Quantum Max Cut on a tree with 9 vertices

On 9 qubits, hᵢⱼ = (1 − SWAPᵢⱼ)/2 projects on a singlet. Bound the top eigenvalue λ of Σ hᵢⱼ over the 8 edges 1–2, 2–3, 2–4, 2–7, 2–9, 4–5, 6–7, 8–9.

Bounds are rounded outwards (lower ones down, upper ones up). Percentages come from the printed bounds, and the share of λ that the matching achieves is rounded down.

Any state's score bounds λ from below. A maximum cut, {1,3,4,7,9} | {2,5,6,8}, takes every edge, and scores 8/2 as a product state. Singlets on the matching 2–3, 4–5, 6–7, 8–9 leave 1/4 on the other edges, and score 4 + 4/4 = 5.

From above, a star of d edges has Σh ≤ (d+1)/2, so the positive parts of 2⟨h⟩ − 1 form a fractional matching. Its dual, yᵢ + yⱼ ≥ 1 with y = 1 on {2,4,6,8} (0 elsewhere), gives λ ≤ (8 + 4)/2 = 6.

Squares of Hermitian operators are nonnegative, and expand by h² = h and {hᵢⱼ, hᵢₖ} = (hᵢⱼ + hᵢₖ − hⱼₖ)/2. Images are under the 12 symmetries generated by (6 8)(7 9), (4 7)(5 6) and (1 3).
  (10 − 5(h₁₂ + h₂₃) − 2(h₂₄ + h₂₇ + h₂₉))² = 100 − 47.5(h₁₂ + h₂₃) − 22(h₂₄ + h₂₇ + h₂₉) − 12.5h₁₃ − 5(h₁₄ + h₁₇ + h₁₉ + h₃₄ + h₃₇ + h₃₉) − 2(h₄₇ + h₄₉ + h₇₉), weight 20
  (8 − 3h₂₄ − 7h₄₅)² = 64 − 28.5h₂₄ − 52.5h₄₅ − 10.5h₂₅, weight 18, 3 images
The weighted sum is ≥ 0, with constant 20×100 + 3×18×64 = 5456. Dropping non-edges, each coefficient of −h should reach 953:
  1–2, 2–3: 20×47.5 = 950, short by 3 each
  2–4, 2–7, 2–9: 20×22 + 18×28.5 = 953
  4–5, 6–7, 8–9: 18×52.5 = 945, short by 8 each
Since h ≤ 1, λ ≤ (5456 + 30)/953 < 5.7566.

Diagonalization certifies 5.55021 ≤ λ ≤ 5.55022. Measured from the lower end, the stars are 8.1% off and these squares 3.7%. At level k of a hierarchy, a semidefinite program finds the best sum of squares of degree-k polynomials in Paulis or swaps:
  Pauli level 1 (10 moments): λ ≤ 8.0001, 44% off
  swap level 1 (66 moments): λ ≤ 5.5665, 0.29% off
  Pauli level 2 (66 moments): λ ≤ 5.5570, 0.12% off
  swap level 1 plus products of two edges (87 moments): λ ≤ 5.55024, <0.001% off

Uncertified ⟨h⟩ at swap level 1 (in brackets, the top eigenstate), for one edge of each symmetry class: 0.67 (0.68) on 1–2, 0.46 (0.45) on 2–4, 0.94 (0.95) on 4–5.

Total spin 9/2 scores 0. For each lower total spin S, the top eigenvalue, and its bound from swap level 1 with ⟨hS²⟩ = S(S+1)⟨h⟩ imposed:
  S = 7/2, irrep [8,1], dimension 9 − 1 = 8: x/2 ≈ 3.074, where x³ − 9x² + 19x − 9 = 0; bound 3.074
  S = 5/2, irrep [7,2], dimension 36 − 9 = 27: x/2 ≈ 4.043, where x⁴ − 16x³ + 82x² − 156x + 84 = 0; bound 4.106
  S = 3/2, irrep [6,3], dimension 84 − 36 = 48: 4.920; bound 5.033
  S = 1/2, irrep [5,4], dimension 126 − 84 = 42: 5.550; bound 5.566
Only S = 1/2 has a bound reaching λ.

By the printed squares alone, the matching achieves 5/5.7566 ≥ 86.8% of λ.